Ising model on the triangular lattice, with J₁, J₃, J₄, J₅, J₆ and h

The infinite triangular lattice consists of the integer points (x, y), with metric R² = x² + xy + y². Each site has a spin σ = ±1, and H = Σ J σᵢσⱼ − Σ h σᵢ, counting each pair once, with couplings labelled by symmetry class.

class | R² | example | pairs per site
1 | 1 | (0,0) to (1,0) | 3
3 | 4 | (0,0) to (2,0) | 3
4 | 7 | (0,0) to (2,1) | 6
5 | 9 | (0,0) to (3,0) | 3
6 | 12 | (0,0) to (2,2) | 3

Bound the ground-state energy per site, E₀, for (J₁, J₃, J₄, J₅, J₆, h) = (4, 2, −1, 1, 1, 1), (6, 1, 1, 1, 1, 6), (12, 2, −2, 1, 1, 75), (3, 1, −1, 1, −1, 2) and (−6, −1, 1, 1, 1, 4).

With spatial averages M = ⟨σ⟩ and C = ⟨σᵢσⱼ⟩, the energy per site is E = 3J₁C₁ + 3J₃C₃ + 6J₄C₄ + 3J₅C₅ + 3J₆C₆ − hM. An inequality that holds in every state of a small cluster can be averaged over all the cluster's symmetry images. That makes it a linear constraint on these moments in any configuration, periodic or not. Below, a, b, c, … are the values on a cluster's sites, in order, and brackets give the classes of their pairs. Each step adds a constraint that the last optimum violates, and minimizes E again. The steps were picked from a wider search, with the final certificate known.

For (4, 2, −1, 1, 1, 1), E = −M + 12C₁ + 6C₃ − 6C₄ + 3C₅ + 3C₆. Term by term, E ≥ −31 at the moments (M, C₁, C₃, C₄, C₅, C₆) = (1, −1, −1, 1, −1, −1).
On the pair a (0,0), b (3,0) [in class 5], L₁ = ⟨(1−a)(1−b)⟩ = 1 − 2M + C₅ ≥ 0. It was −2 at the last optimum; now linear programming gives E ≥ −30 at (0, −1, −1, 1, −1, −1).
On the equilateral triangle a (0,0), b (1,0), c (0,1) [all pairs in class 1], ⟨(a+b+c)²⟩ = 3 + 6C₁ ≥ 1, as the sum is odd, so L₂ = 1 + 3C₁ ≥ 0. It was −2; now E ≥ −22 at (0, −1/3, −1, 1, −1, −1).
On (0,0), (2,0), (0,2) [all pairs in class 3], (a+b+c)² ≥ 1 gives L₃ = 1 + 3C₃ ≥ 0. It was −2; now E ≥ −18 at (0, −1/3, −1/3, 1, −1, −1).
On (0,0), (2,1), (1,2) [bc in class 1; ab, ac in 4], (b+c−a)² ≥ 1 gives L₄ = 1 + C₁ − 2C₄ ≥ 0. It was −4/3; now E ≥ −14 at (0, −1/3, −1/3, 1/3, −1, −1).
On (2,−2), (−2,0), (0,2) [all pairs in class 6], (a+b+c)² ≥ 1 gives L₅ = 1 + 3C₆ ≥ 0. It was −2; now E ≥ −12 at (0, −1/3, −1/3, 1/3, −1, −1/3).
On (0,0), (3,0), (0,3) [all pairs in class 5], (a+b+c)² ≥ 1 gives L₆ = 1 + 3C₅ ≥ 0. It was −2; now E ≥ −31/3 at (1/3, −1/3, −1/3, 1/3, −1/3, −1/3).
On the centred triangle a (2,−2), b (−2,0), c (0,0), d (0,2) [ac, bc, cd in 3; ab, ad, bd in 6], ⟨(a+b+c+d−1)²⟩ = 5 − 8M + 6C₃ + 6C₆ ≥ 1, so L₇ = 2 − 4M + 3C₃ + 3C₆ ≥ 0. It was −4/3; now E ≥ −10 at (0, −1/3, −1/3, 1/3, −1/3, −1/3).
The certificate is E + 10 = 3L₂ + (7/4)L₃ + 3L₄ + (3/4)L₅ + L₆ + (1/4)L₇, in which no term is negative. From above, a search of periodic cells suggests σ = −1 only where x − y ≡ 0, 1 mod 4 (4-site cell). Per cell 8 of 12, 8 of 12, 8 of 24, 8 of 12 and 8 of 12 pairs are antiparallel, which matches the optimum, so E₀ = −10.
Relative to the ordering energy (a uniformly random configuration’s energy minus this one’s), 10, the gap went 210%, 200%, 120%, 80%, 40%, 20%, 3.3%, 0, and dropping one constraint reopens it to 60% (L₂), 35% (L₃), 40% (L₄), 15% (L₅), 20% (L₆) or 3.3% (L₇). As C₄ = 1/3 + (1/6)L₂ − (1/2)L₄, any configuration within ε of E₀ has 1/3 − (1/6)ε ≤ C₄ ≤ 1/3 + (1/18)ε.

For (6, 1, 1, 1, 1, 6), E = −6M + 18C₁ + 3C₃ + 6C₄ + 3C₅ + 3C₆. With L₁ to L₇, E ≥ −47/3 at (1/3, −1/3, −1/3, −1, −1/3, 1/9).
On (0,0), (2,1) [in class 4], L₈ = ⟨(1−a)(1−b)⟩ = 1 − 2M + C₄ ≥ 0. It was −2/3; now E ≥ −15 at (0, −1/3, −1/3, −1, −1/3, −1/3).
On (3,0), (0,1), (1,3) [all pairs in class 4], (a+b+c)² ≥ 1 gives L₉ = 1 + 3C₄ ≥ 0. It was −2; now E ≥ −35/3 at (1/3, −1/3, −1/3, −1/3, −1/3, 1/9).
On a (3,−1), b (0,0), c (0,1), d (2,2) [bc in 1; ab, ac, ad, cd in 4; bd in 6], ⟨(a+b+c+d−1)²⟩ = 5 − 8M + 2C₁ + 8C₄ + 2C₆ ≥ 1, so L₁₀ = 2 − 4M + C₁ + 4C₄ + C₆ ≥ 0. It was −8/9; now E ≥ −11 at (0, −1/3, −1/3, −1/3, −1/3, −1/3).
On a (1,0), b (3,0), c (0,1), d (3,1), e (0,3), f (1,3) [ac, bd, ef in 1; ab, ce, df in 3; ad, ae, bc, bf, cf, de in 4; af, be, cd in 5], ⟨(a+b+c+d+e+f−1)²⟩ = 7 − 12M + 6C₁ + 6C₃ + 12C₄ + 6C₅ ≥ 1, so L₁₁ = 1 − 2M + C₁ + C₃ + 2C₄ + C₅ ≥ 0. It was −2/3; now E ≥ −9 at (2/5, −1/3, 1/5, 1/15, −1/5, −1/3).
The certificate is E + 9 = 5L₂ + L₅ + 3L₁₁. Take σ = −1 only where 5x − y ≡ 0, 1, 3, 5, 7, 10, 12, 14, 17, 19, 21, 24, 26, 28 mod 30 (30-site cell). Per cell 60 of 90, 40 of 90, 100 of 180, 58 of 90 and 60 of 90 pairs are antiparallel, and the moments are (1/15, −1/3, 1/9, −1/9, −13/45, −1/3), so −9 ≤ E₀ ≤ −43/5. The gap, 3·(2/15) = 2/5, comes from L₁₁ = 2/15. The search did not close it.
Relative to the ordering energy, 43/5, the gap went 82%, 74%, 36%, 28%, 4.7%, and dropping one constraint widens it to 121% (L₂), 25% (L₅) or 28% (L₁₁). The simpler choice of σ = −1 only where 3x − y ≡ 0, 1, 3, 6, 8, 11, 13, 16 mod 18 (18-site cell) has moments (1/9, −1/3, 1/9, −2/27, −7/27, −1/3), so the certificate's nonzero term is L₁₁ = 4/27, and it lies 3·(4/27) = 4/9 above the lower bound.

For (12, 2, −2, 1, 1, 75), E = −75M + 36C₁ + 6C₃ − 12C₄ + 3C₅ + 3C₆. With L₁ to L₁₁, E ≥ −196/3 at (2/3, −1/3, −1/3, 1/3, 1/3, 5/9).
On (0,0), (1,0) [in class 1], L₁₂ = ⟨(1−a)(1−b)⟩ = 1 − 2M + C₁ ≥ 0. It was −2/3; now E ≥ −47 at (1, 1, −1/3, 1, 1, 1).
On (0,0), (2,0) [in class 3], L₁₃ = ⟨(1−a)(1−b)⟩ = 1 − 2M + C₃ ≥ 0. It was −4/3; now E ≥ −131/3 at (1/3, −1/3, −1/3, 1/3, −1/3, 1/9).
On the rhombus a (0,0), b (2,0), c (0,2), d (2,2) [ab, ac, bc, bd, cd in 3; ad in 6], ⟨(a+b+c+d−1)²⟩ = 5 − 8M + 10C₃ + 2C₆ ≥ 1, so L₁₄ = 2 − 4M + 5C₃ + C₆ ≥ 0. It was −8/9; now E ≥ −87/2 at (1/2, 0, 0, 1/2, 0, 0).
On a (0,0), b (1,0), c (2,0), d (0,1), e (1,1), f (2,1), g (0,2), k (1,2), l (2,2), add these lines, whose means follow the arrows:
  3(a + l) − 4(c + g) − 7(b + d + f + k) − 10e → −40M
  4(bd + be + de + ef + ek + fk) + bc + ce + cf + dg + eg + gk → 30C₁
  bk + cg + df → 3C₃
  −3(af + ak + bl + dl) → −12C₄
  bf + bg + cd + ck + dk + fg − 3(ae + el) → 0, in a further class 2, with R² = 3
Over 2⁹ states the least sum is −23, so L₁₅ = 23 − 40M + 30C₁ + 3C₃ − 12C₄ ≥ 0. It was −3; now E ≥ −303/7 at (5/7, 3/7, 3/7, 5/7, 3/7, −1/7).
On (0,0), (2,2) [in class 6], L₁₆ = ⟨(1−a)(1−b)⟩ = 1 − 2M + C₆ ≥ 0. It was −4/7; now E ≥ −291/7 at (5/7, 3/7, 3/7, 5/7, 3/7, 3/7).
The certificate is E + 291/7 = 3L₁ + (15/7)L₄ + (102/7)L₁₂ + (57/14)L₁₃ + (9/14)L₁₅ + 3L₁₆. Take σ = −1 only where 2x − y ≡ 0 mod 7 (7-site √7×√7 cell). Per cell 6 of 21, 6 of 21, 6 of 42, 6 of 21 and 6 of 21 pairs are antiparallel, which matches the optimum, so E₀ = −291/7.
Relative to the ordering energy, 291/7, the gap went 57%, 13%, 5.0%, 4.6%, 4.1%, 0, and dropping one constraint reopens it to 5.5% (L₁), 1.6% (L₄), 4.5% (L₁₂), 5.4% (L₁₃), 4.6% (L₁₅) or 4.1% (L₁₆). As M = 5/7 − (3/7)L₄ − (12/7)L₁₂ − (3/14)L₁₃ + (1/14)L₁₅, any configuration within ε of E₀ has 5/7 − (1/5)ε ≤ M ≤ 5/7 + (1/9)ε.

For (3, 1, −1, 1, −1, 2), E = −2M + 9C₁ + 3C₃ − 6C₄ + 3C₅ − 3C₆. With L₁ to L₁₆, E ≥ −52/5 at (1/5, −1/3, −1/3, 1/3, −1/3, 1).
On (0,0), (1,0), (2,2) [ab in 1; bc in 4; ac in 6], (a+b−c)² ≥ 1 gives L₁₇ = 1 + C₁ − C₄ − C₆ ≥ 0. It was −2/3; now E ≥ −25/3 at (1/6, −1/3, −1/3, 1/3, −1/3, 1/3).
On a (0,0), b (1,0), c (0,1), d (2,2) [ab, ac, bc in 1; bd, cd in 4; ad in 6], ⟨(a+b+c−d−1)²⟩ = 5 − 4M + 6C₁ − 4C₄ − 2C₆ ≥ 1, so L₁₈ = 2 − 2M + 3C₁ − 2C₄ − C₆ ≥ 0. It was −1/3; now E ≥ −8 at (0, −1/3, −1/3, 1/3, −1/3, 1/3).
On a (0,0), b (1,0), c (0,1), d (1,1), e (2,2) [ab, ac, bc, bd, cd in 1; ad, de in 2; be, ce in 4; ae in 6], ⟨(a+b+c+d−e)²⟩ = 5 + 10C₁ − 4C₄ − 2C₆ ≥ 1, so L₁₉ = 2 + 5C₁ − 2C₄ − C₆ ≥ 0. It was −2/3; now E ≥ −52/7 at (1/7, −1/7, −1/3, 3/7, −1/3, 3/7).
On a (2,−2), b (0,0), c (1,0), d (2,0), e (0,1), f (1,1), g (−2,2), k (0,2), l (2,2), add:
  2(ce + cf + ef) + bc + be + cd + df + ek + fk → 12C₁
  bd + bk + dk → 3C₃
  −(ae + af + cg + cl + el + fg) → −6C₄
  −(ak + bl + dg) → −3C₆
  bf + ck + de − (ac + eg + fl) → 0, in class 2
Over 2⁹ states the least sum is −6, so L₂₀ = 2 + 4C₁ + C₃ − 2C₄ − C₆ ≥ 0. It was −4/21; now E ≥ −36/5 at (1/5, −1/15, −1/3, 7/15, −1/3, 7/15).
The certificate is E + 36/5 = (3/5)L₃ + (2/5)L₄ + L₆ + (4/5)L₁₇ + L₁₈ + (6/5)L₂₀. Take σ = −1 only where x − y ≡ 0, 1 mod 5 (5-site cell). Per cell 8 of 15, 10 of 15, 8 of 30, 10 of 15 and 4 of 15 pairs are antiparallel, which matches the optimum, so E₀ = −36/5.
Relative to the ordering energy, 36/5, the gap went 44%, 16%, 11%, 3.2%, 0, and dropping one constraint reopens it to 4.9% (L₄), 22% (L₆), 4.9% (L₁₇), 1.9% (L₁₈) or 3.2% (L₂₀). Dropping just L₃ costs nothing. For general couplings the multipliers are (10J₃ + h − 4J₁ − 4J₄ − 2J₆)/10 on L₃, (12J₆ − 6J₁ − 36J₄ − h)/10 on L₄, J₅ on L₆, (−6J₁ − 6J₄ − 18J₆ − h)/5 on L₁₇, h/2 on L₁₈ and (12J₁ + 12J₄ + 6J₆ − 3h)/10 on L₂₀. Varying J₃ alone, the proof holds for J₃ ≥ 2/5.

For (−6, −1, 1, 1, 1, 4), E = −4M − 18C₁ − 3C₃ + 6C₄ + 3C₅ + 3C₆. With L₁ to L₂₀, E ≥ −79/3 at (1/3, 1, 1, −1/3, −1/3, −1/3).
On (0,0), (1,0), (3,0) [ab in 1; bc in 3; ac in 5], (a−b+c)² ≥ 1 gives L₂₁ = 1 − C₁ − C₃ + C₅ ≥ 0. It was −4/3; now E ≥ −67/3 at (1/3, 1, 1, −1/3, 1, −1/3).
On (0,0), (0,1), (2,1) [ab in 1; bc in 3; ac in 4], (a−b+c)² ≥ 1 gives L₂₂ = 1 − C₁ − C₃ + C₄ ≥ 0. It was −4/3; now E ≥ −21 at (0, 1, −1/3, −1/3, −1/3, −1/3).
On (0,0), (1,0), (2,0) [ab, bc in 1; ac in 3], (a−b+c)² ≥ 1 gives L₂₃ = 1 − 2C₁ + C₃ ≥ 0. It was −4/3; now E ≥ −607/39 at (1/3, 23/39, 7/39, −3/13, −3/13, −1/3).
On a (1,−1), b (−2,0), c (0,0), d (0,2) [ac in 1; bc, cd in 3; ab, ad in 4; bd in 6], ⟨(a+b−c+d−1)²⟩ = 5 − 4M − 2C₁ − 4C₃ + 4C₄ + 2C₆ ≥ 1, so L₂₄ = 2 − 2M − C₁ − 2C₃ + 2C₄ + C₆ ≥ 0. It was −16/39; now E ≥ −133/9 at (1/9, 5/9, 1/9, −1/3, −1/3, −1/3).
On a (0,−1), b (1,−1), c (−1,0), d (0,0), e (2,0), f (−1,1), g (1,1), k (2,1), l (0,2), m (1,2), add:
  8(d + g) − 2(a + c + k + m) − 6(b + e + f + l) → −16M
  −2(ab + cf + ek + lm) − 6(bd + df + eg + gl) − 7(ad + cd + gk + gm) → −60C₁
  4(bf + el) − 8(bg + de + dl + fg) → −24C₃
  6(bl + ef) + 4(ae + bk + cl + fm) + 3(ag + cg + dk + dm) → 40C₄
  2(al + bm + ce + fk) → 8C₅
  2(af + bc + em + kl) − 8dg → 0, in class 2
Over 2¹⁰ states the least sum is −52, so L₂₅ = 13 − 4M − 15C₁ − 6C₃ + 10C₄ + 2C₅ ≥ 0. It was −4/9; now E ≥ −103/7 at (1/7, 13/21, 5/21, −1/7, −1/7, −1/3).
The certificate is E + 103/7 = (3/7)L₅ + (19/7)L₂₁ + (8/7)L₂₂ + (36/7)L₂₃ + (12/7)L₂₄ + (1/7)L₂₅. Take σ = −1 only where y ≡ 0, 1, 2 mod 7 (7-site cell). Per cell 4 of 21, 8 of 21, 24 of 42, 12 of 21 and 14 of 21 pairs are antiparallel, which matches the optimum, so E₀ = −103/7.
Relative to the ordering energy, 103/7, the gap went 79%, 52%, 43%, 5.8%, 0.43%, 0, and dropping one constraint reopens it to 5.0% (L₅), 25% (L₂₁), 3.5% (L₂₂), 26% (L₂₃), 3.5% (L₂₄) or 0.43% (L₂₅). The simpler choice of σ = −1 only where y ≡ 0, 1, 2 mod 6 (6-site cell) has moments (0, 5/9, 1/9, −1/3, −1/3, −1/3), so the certificate's nonzero term is L₂₄ = 2/9, and it lies (12/7)·(2/9) = 8/21 above the lower bound.

The searches whose results were kept took 2 s.